Raising a lower bound with many small moment matrices: 3 electrons in 4 orbitals of BF⁻ at 2.25 Å

BF⁻, with its nuclei 2.25 Å apart along z. We keep 3 electrons in 4 localized ROHF/cc-pVDZ orbitals of the doublet, and freeze the other 12. Filled in the mean field: 1 = pz(F). Half filled: 2 = px(B). Empty: 3 = py(B), 4 = pz(B).

Let a_p and b_p remove an up and a down electron from orbital p, and E_pq = a_p†a_q + b_p†b_q. Then H = Σ h_pq E_pq + ½ Σ (pq|rs) (E_pq E_rs − δ_qr E_ps) is defined by these rounded integrals, with h_pq = h_qp and (pq|rs) = (qp|rs) = (rs|pq). Any others are set to zero. That can drop small repulsion integrals, apart from their mean field, which we add to h. With that and the rounding, this H is only a model of the active space. Energies are in millihartree.
h11 = −1220, h22 = −538, h33 = −549, h44 = −611, h14 = −107
(11|11) = 778, (11|22) = 237, (11|33) = 246, (11|44) = 349, (22|22) = 425, (22|33) = 404, (22|44) = 396, (33|33) = 479, (33|44) = 422, (44|44) = 474
(12|12) = 2, (13|13) = 2, (14|14) = 69, (23|23) = 23, (24|24) = 23, (34|34) = 26
(11|14) = 150, (22|14) = −46, (33|14) = −50, (44|14) = −34
(12|24) = −6, (13|34) = −6

E₀ is the lowest energy of this finite-basis H for 3 electrons with total spin 1/2. ⟨H⟩ is linear in the moments γ_pq = ⟨E_pq⟩ and Γ(pq|rs) = ⟨E_pq E_rs⟩ − δ_qr γ_ps, the spin-free one- and two-electron reduced density matrices (RDMs). As H is real, we can take the state to be real, with γ_pq = γ_qp and Γ(pq|rs) = Γ(rs|pq) = Γ(qp|sr). Minimizing ⟨H⟩ over all values of the moments that meet a chosen set of necessary conditions is a semidefinite program, and gives a lower bound (the variational 2-RDM method, or bootstrap).

Our operators are the excitations E_pq, the triplet excitations M_pq = √6 b_p†a_q, the singlet pairs S_pq = b_q a_p + b_p a_q, the triplet pairs T_pq = √6 a_q a_p, the hole pairs S† and T†, and c_p = √2 a_p and c†. The square roots only clear fractions. Averaging a state over all directions of its spin leaves γ and Γ unchanged, so we always do so, for trial states too. Then γ and Γ determine the averages of our operators' products. Normal ordering gives
⟨E_pq†E_rs⟩ = δ_pr γ_qs + Γ(qp|rs)
⟨M_pq†M_rs⟩ = 3δ_pr γ_qs − Γ(qp|rs) − 2Γ(qs|rp)
⟨S_pq†S_rs⟩ = Γ(pr|qs) + Γ(ps|qr)
⟨T_pq†T_rs⟩ = Γ(pr|qs) − Γ(ps|qr)
For holes, add 2δ_pq w_rs + 2δ_rs w_pq − δ_ps w_rq − δ_rq w_ps to each Γ(pq|rs), where w = δ − γ.

The N-representability conditions that we impose are:
- Sum rules, two for the number of electrons and one for the total spin: R = Σ γ_pp − 3, R_pq = Σ_r Γ(pq|rr) − 2γ_pq and V = Σ Γ(pq|qp) are zero.
- Box bounds: 0 ≤ γ_pp ≤ 2, 0 ≤ Γ(pp|qq) ≤ 4, and any other γ is within ±1 and Γ within ±2.
- ⟨A†A⟩ ≥ 0 for each single operator A above.
- The square O†O has ⟨O†O⟩ ≥ 0 for every real combination O of the operators in a chosen basis, so that their moment matrix ⟨A†B⟩ is positive semidefinite. It has a block for each type of operator, and the constant 1 counts as type E. Complete blocks give the P (S, T), Q (S†, T†) and G (E, M) conditions.

This H is small enough to diagonalize, so we do that first. To make a trial state, we take the main kets of the exact lowest state, and optimize and round their amplitudes. This trial state, which we don't normalize, gives an upper bound. In its kets, pq creates the singlet pair a_p†b_q† + a_q†b_p†, pp creates a_p†b_p†, and a lone p creates a_p†.
ψ = 200|11 2⟩ − 13|44 2⟩ − 9|14 2⟩ − 5|24 1⟩
Its energy is U ≈ −1732.797, and its correlation energy, counted from its first ket, is 4.8. The orbitals hold 1.99, 1.00, 0.00 and 0.01 electrons. By the gap we mean U minus the lower bound, and by a gain or loss a rise or fall of the lower bound. We also solve with complete blocks beforehand, and use that bound and E₀ to judge our progress and decide when to stop.

We start with these operators in the basis:
Complete blocks: S†, T†
The bound is then −1787.9.

Small matrices are cheaper than large ones, so instead of enlarging that basis we now choose small sets of operators of one type, and require each set's own moment matrix to be positive semidefinite. Sets may overlap. A step can start a new set, extend one, or merge two, and its cost is the number of new entries below the diagonal. At each step we look for moves that would rule out the current minimizer, and shortlist them by cheap estimates that use ψ. We try each candidate by solving again, and keep the one that gains most for its cost. Those that we show or work through are picked afterwards: the best of each sort of move, and a random sample of the others. Choices are made before rounding, and ties or very near ties are broken arbitrarily. Gains, losses and computed bounds follow from the rounded gaps, so a very small gain or loss shows as zero. Moments, matrix entries, weights and other diagnostics are each rounded from unrounded values, so they can disagree in the last digits, or show as zero when small. Numbers are computed in floating point unless they are called proved. Proved bounds are rounded outwards, and the windows between them come from the printed numbers, as do percentages. By the minimizer we mean the optimal moments, taken near their analytic centre if they aren't unique.

The dual solution is a certificate: it writes ⟨H⟩ as the bound plus nonnegative terms, such as weighted squares. A term's slack is its value in ψ, so the slacks add up to the gap and show where the bound, or ψ, falls short. In a tight certificate, an operator's square can therefore have a large weight only if the operator nearly annihilates ψ. A certificate's split into squares isn't unique, so squares that we quote in different places can come from different splits.

Step 1. The gap is 55.1. We try 18 candidates, and show 4.
Terms with most slack, taking at most one from each block: the square of S44† + 0.97 S33† + 0.86 S22† + 0.5 S11† + … with weight 6.9 has 51.
The off-diagonal moments that lower the minimizer's energy most, relative to ψ, are Γ(34|34) = −1.97 (0.00 in ψ; coefficient 26 in ⟨H⟩, counting every term with this moment), Γ(14|33) = 0.14 (0.00 in ψ; coefficient −100 in ⟨H⟩), Γ(14|14) = −0.18 (−0.13 in ψ; coefficient 69 in ⟨H⟩) and Γ(12|24) = 0.26 (0.07 in ψ; coefficient −12 in ⟨H⟩).
candidate | a violated O | ⟨O†O⟩ | in ψ | cost | gain
start {E14, E33} | E14 − E33 | −0.25 | 0.013 | 1 | 0.6
start {M13, M34} | M13 − 0.9 M34 | −0.30 | 0.028 | 1 | 0.1
start {S11, S44} | S44 + 0.1 S11 | −0.031 | 0.0049 | 1 | 0.5
start {S33, S44} | S33 + S44 | −7.9 | 0.02 | 1 | 12.3
We start {S33, S44}.

Step 2. The gap is 42.8. We try 18 candidates, and show 5.
Slack in each block or other part of the certificate, leaving out any that rounds to zero: box bounds 0.1, single operators 0.7, S 0.1, S† 40.9, T† 1.0.
candidate | a violated O | ⟨O†O⟩ | in ψ | cost | gain
add S11 to {S33, S44} | S44 + 0.1 S11 | −0.034 | 0.0049 | 2 | 0.7
add S22 to {S33, S44} | S22 + S44 | −6.6 | 0.02 | 2 | 37.4
start {M14, M22} | M14 + 0.6 M22 | −0.30 | 1.0 | 1 | 1.5
start {S13, S34} | S34 − 0.2 S13 | −0.026 | 0 | 1 | 0.5
start {S22, S44} | S22 + S44 | −6.6 | 0.02 | 1 | 18.2
We add S22 to {S33, S44}.

Step 3. The gap is 5.42. We try 19 candidates, and show 6.
Slack by part: box bounds 0.1, single operators 0.5, S 0.2, S† 3.5, T† 1.1.
Terms with most slack: the square of S13† − 0.14 S34† with weight 46 has 1.6; the square of T12† − 0.11 T24† with weight 13 has 0.8.
candidate | a violated O | ⟨O†O⟩ | in ψ | cost | gain
add S11 to {S22, S33, S44} | S44 + 0.1 S11 | −0.045 | 0.0049 | 3 | 1.45
start {E11, E14, E22} | E14 + 0.9 E22 − 0.4 E11 | −0.28 | 0.018 | 3 | 0.99
start {E13, E34} | E34 − 0.8 E13 | −0.11 | 0.011 | 1 | 0.43
start {M13, M43} | M13 + M43 | −0.71 | 0 | 1 | 1.47
start {M14, M41} | M14 − 0.1 M41 | −0.029 | 0.0092 | 1 | 0.46
start {S11, S44} | S44 + 0.1 S11 | −0.045 | 0.0049 | 1 | 1.26
We start {M13, M43}.

Step 4. The gap is 3.95. We try 19 candidates, and show 5.
Terms with most slack: the square of S11† − 0.27 S14† + 0.13 S44† + 0.04 S22† + … with weight 83 has 1.3.
candidate | a violated O | ⟨O†O⟩ | in ψ | cost | gain
add S11 to {S22, S33, S44} | S44 + 0.1 S11 | −0.046 | 0.0049 | 3 | 1.93
start {M14, M41} | M14 − 0.1 M41 | −0.069 | 0.0092 | 1 | 1.56
start {M31, M34} | M34 + 0.06 M31 | −0.019 | 0.034 | 1 | 0.15
start {S11, S44} | S44 + 0.1 S11 | −0.046 | 0.0049 | 1 | 1.76
start {S14, S33} | S14 − S33 | −0.36 | 0.004 | 1 | 0.61
We start {S11, S44}.

Step 5. The gap is 2.191. We try 19 candidates, and show 8.
Slack by part: single operators 0.44, S 0.11, S† 1.55, T† 0.09.
Terms with most slack: the square of S14† − 0.48 S11† − 0.08 S44† − 0.05 S22† + … with weight 48 has 0.6; the square of S24 with weight 67 has 0.28.
The minimizer has Γ(14|44) = −0.055 (0.00 in ψ; coefficient −68 in ⟨H⟩), γ44 = 0.014, Γ(11|44) = 0.00, Γ(14|41) = 0.00 and Γ(44|44) = 0.01. For O = M44 − 0.9 M14,
⟨O†O⟩ = [3γ44 − 3Γ(44|44)] + 0.81[3γ44 − 2Γ(11|44) − Γ(14|41)] + 5.4Γ(14|44) = 0.01 + 0.03 − 0.30 = −0.26, against 0.054 in ψ.
candidate | a violated O | ⟨O†O⟩ | in ψ | cost | gain
merge {S22, S33, S44} and {S11, S44} | S33 + 0.9 S44 + 0.1 S11 | −0.022 | 0.0068 | 2 | 0.174
add M34 to {M13, M43} | M13 + M34 | −0.42 | 0.034 | 2 | 0.484
add S11 to {S22, S33, S44} | S33 + 0.9 S44 + 0.1 S11 | −0.022 | 0.0068 | 3 | 0.174
add S33 to {S11, S44} | S33 + 0.9 S44 + 0.1 S11 | −0.022 | 0.0068 | 2 | 0.143
start {E13, E34} | E13 − 0.9 E34 | −0.13 | 0.009 | 1 | 0.498
start {M14, M44} | M44 − 0.9 M14 | −0.26 | 0.054 | 1 | 0.070
start {M41, M44} | M44 + 0.04 M41 | −0.0088 | 0.0031 | 1 | 0.107
start {S14, S33} | S14 − S33 | −0.31 | 0.004 | 1 | 0.511
We start {S14, S33}.

Step 6. The gap is 1.680. We try 20 candidates, and show 6.
candidate | a violated O | ⟨O†O⟩ | in ψ | cost | gain
merge {S22, S33, S44} and {S11, S44} | S44 + 0.9 S33 + 0.1 S11 | −0.0093 | 0.0049 | 2 | 0.063
add S11 to {S14, S33} | S14 + 0.07 S11 | −0.012 | 0.0056 | 2 | 0.082
start {E14, E33, E44} | E14 − 0.7 E33 + 0.7 E44 | −0.084 | 0.028 | 3 | 0.057
start {M11, M41} | M11 − 0.07 M41 | −0.025 | 0.011 | 1 | 0.140
start {M14, M41} | M14 − 0.1 M41 | −0.0069 | 0.0092 | 1 | 0.092
start {M14, M44} | M44 − 0.9 M14 | −0.23 | 0.054 | 1 | 0.057
We start {M11, M41}.

Step 7. The gap is 1.540. We try 23 candidates, and show 9.
Slack by part: single operators 0.41, M 0.03, S 0.10, S† 1.00.
Terms with most slack: the square of S12† − 0.15 S24† with weight 39 has 0.43; the square of S24 with weight 59 has 0.25.
The minimizer has Γ(14|14) = −0.162 (−0.129 in ψ; coefficient 69 in ⟨H⟩), Γ(34|34) = −0.0025 (0.0000 in ψ; coefficient 26 in ⟨H⟩), Γ(11|11) = 1.98, Γ(13|13) = −0.005, Γ(33|33) = 0.0005 and Γ(44|44) = 0.0132. For O = S44 + 0.9 S33 + 0.1 S11,
⟨O†O⟩ = 2Γ(44|44) + 1.62Γ(33|33) + 0.02Γ(11|11) + 3.6Γ(34|34) + 0.4Γ(14|14) + 0.36Γ(13|13) = 0.0264 + 0.0008 + 0.0396 − 0.0090 − 0.0648 − 0.0018 = −0.0088, against 0.0049 in ψ.
candidate | a violated O | ⟨O†O⟩ | in ψ | cost | gain
merge {S22, S33, S44} and {S11, S44} | S44 + 0.9 S33 + 0.1 S11 | −0.0088 | 0.0049 | 2 | 0.063
add M14 to {M11, M41} | M14 − 0.08 M41 | −0.0062 | 0.0032 | 2 | 0.101
add M44 to {M11, M41} | M44 + 0.04 M41 | −0.0093 | 0.0031 | 2 | 0.118
add S33 to {S11, S44} | S44 + 0.9 S33 + 0.1 S11 | −0.0088 | 0.0049 | 2 | 0.038
start {E13, E43} | E13 − 0.6 E43 | −0.019 | 0 | 1 | 0.003
start {M14, M41} | M14 − 0.08 M41 | −0.0062 | 0.0032 | 1 | 0.054
start {M14, M44} | M44 + 0.7 M14 | −0.057 | 0.0047 | 1 | 0.009
start {S12, S24} | S24 − 0.1 S12 | −0.0092 | 0.012 | 1 | 0.260
start {S14, S44} | S14 − 0.7 S44 | −0.032 | 0.0007 | 1 | 0.005
We start {S12, S24}.

Step 8. The gap is 1.280. We try 18 candidates, and show 8.
candidate | a violated O | ⟨O†O⟩ | in ψ | cost | gain
merge {S22, S33, S44} and {S11, S44} | S44 + 0.9 S33 + 0.1 S11 | −0.0082 | 0.0049 | 2 | 0.063
add M14 to {M11, M41} | M14 − 0.08 M41 | −0.0041 | 0.0032 | 2 | 0.133
add S22 to {S11, S44} | S44 + 0.9 S22 + 0.08 S11 | −0.0062 | 0.00089 | 2 | 0.016
add S11 to {S14, S33} | S14 + 0.04 S11 | −0.0045 | 0.00022 | 2 | 0.031
start {E13, E43} | E13 − 0.9 E43 | −0.19 | 0 | 1 | 0.045
start {M14, M41} | M14 − 0.08 M41 | −0.0041 | 0.0032 | 1 | 0.023
start {M41, M44} | M44 + 0.04 M41 | −0.0095 | 0.0031 | 1 | 0.106
start {S11, S14} | S14 + 0.04 S11 | −0.0045 | 0.00022 | 1 | 0.019
We start {M41, M44}.

Step 9. The gap is 1.174. We try 18 candidates, and show 7.
The minimizer has Γ(14|44) = −0.019 (0.004 in ψ; coefficient −68 in ⟨H⟩), Γ(11|44) = 0.001, Γ(14|41) = 0.001 and Γ(44|44) = 0.011. For O = S14 + 0.8 S44,
⟨O†O⟩ = [Γ(11|44) + Γ(14|41)] + 1.28Γ(44|44) + 3.2Γ(14|44) = 0.002 + 0.014 − 0.061 = −0.045, against 0.028 in ψ.
candidate | a violated O | ⟨O†O⟩ | in ψ | cost | gain
merge {S22, S33, S44} and {S11, S44} | S44 + 0.9 S33 + 0.08 S11 | −0.0090 | 0.00089 | 2 | 0.057
add M14 to {M41, M44} | M14 − M44 − 0.1 M41 | −0.14 | 0.005 | 2 | 0.039
add S33 to {S11, S44} | S44 + 0.9 S33 + 0.08 S11 | −0.0090 | 0.00089 | 2 | 0.033
start {M14, M33} | M14 + M33 | −0.34 | 0.027 | 1 | 0.034
start {S13, S34} | S13 − S34 | −0.14 | 0 | 1 | 0.134
start {S14, S44} | S14 + 0.8 S44 | −0.045 | 0.028 | 1 | 0.008
start {T13, T34} | T13 − T34 | −0.35 | 0 | 1 | 0.029
We start {S13, S34}.

Steps 10 to 12, showing only what we keep:
step | gap | choice | cost | gain
10 | 1.040 | start {E13, E43} | 1 | 0.167
11 | 0.873 | start {S11, S14} | 1 | 0.062
12 | 0.811 | start {M14, M22, M41} | 3 | 0.498

We stop here, because the gap meets our target of 0.393. We did try 18 more candidates, which would have gained up to 0.177, but we leave them out. We end with 11 sets and 15 entries, for which the bound is −1733.110 and the gap is 0.313:
set | loss if removed
E13, E43 | 0.002
M13, M43 | 0.000
M11, M41 | 0.085
M41, M44 | 0.000
M14, M22, M41 | 0.498
S22, S33, S44 | 51.4
S11, S44 | 0.000
S14, S33 | 0.830
S12, S24 | 0.029
S13, S34 | 0.012
S11, S14 | 0.511
Merging all the sets of each type would take 58 entries and leave a gap of 0.129.

Completing every block, which gives all of P, Q and G, would leave a gap of 0.129. Adding the T1 and T2 conditions as well, ⟨O†O + OO†⟩ ≥ 0 for every cubic O, would leave 0.005.

For a proof in whole numbers, we take the conditions that we chose, and leave out operators or split blocks wherever that loses little. We then search for whole numbers near their sum-of-squares certificate for 400⟨H⟩, by lattice reduction and simulated annealing, having found nothing good enough for 40⟨H⟩ or 100⟨H⟩. Each Gram matrix Z below is given by its lower triangle. It is positive semidefinite, since in Gaussian elimination every pivot is positive, and so Σ Z_AB ⟨A†B⟩ ≥ 0.

E13: 1089
E43: 666 605
Pivots: 1089, 198

M11: 8770
M41: −324 12
Pivots: 8770, 0.03

M14: 30449
M41: −2012 133
M22: 1000 −66 33
Pivots: 30449, 0.05, 0.04

S22: 15018
S33: 2300 14444
S44: 2254 2589 709
Pivots: 15018, 14092, 13

S33: 4022
S14: −1296 422
Pivots: 4022, 4.4

S24: 10500
S12: −338 11
Pivots: 10500, 0.12

S34: 11113
S13: −3066 1029
Pivots: 11113, 183

S14: 33675
S11: 1217 44
Pivots: 33675, 0.02

S11†: 72038
S14†: 36764 30030
S44†: 3882 1667 218
S22†: 200 −1200 46 212
S33†: 200 96 11 0 1
Pivots: 72038, 11268, 0.05, 36, 0.38

S12†: 2107
S24†: −194 18
Pivots: 2107, 0.14

Single squares, with |O|² = O†O: 10518|S23|² + 4615|T14†|²
Sum rules: −103772 R + 38405 R11 − 33868 R14 + 54277 R22 + 58861 R33 + 93605 R44 − 659 V
Subtract the averages of all these from 400⟨H⟩. For example, these coefficients of 400⟨H⟩ split as follows:
γ14: −85600 = −153336 (S†) + 67736 (sum rules)
Γ(11|14): 120000 = 1944 (M) + 4868 (S) + 147056 (S†) − 33868 (sum rules)
Γ(12|21): 800 = 11 (S) + 2107 (S†) − 1318 (sum rules)
Γ(12|24): −4800 = −3736 (M) − 676 (S) − 388 (S†)
Γ(14|14): 27600 = 12072 (M) + 15528 (S†)
Γ(14|22): −36800 = −1868 (M) − 676 (S) − 388 (S†) − 33868 (sum rules)
The remainder is −693192 − 29γ11 + 204γ33 + 105Γ(11|33) + 36Γ(11|44) + 1021Γ(22|22) + 37944Γ(22|33) + 664Γ(33|33) + 5221Γ(33|44), which by the box bounds is at least −693250.
So E₀ ≥ −693250/400. The computed bound was −1733.110, so this shorter proof gives up 0.015.

With the trial state, we have proved −1733.125 ≤ E₀ ≤ −1732.797, a window of 0.328, or 6.8% of ψ's correlation energy. Our earlier diagonalization gave E₀ ≈ −1732.803, so the lower bound is off by 0.322 and the upper by 0.006.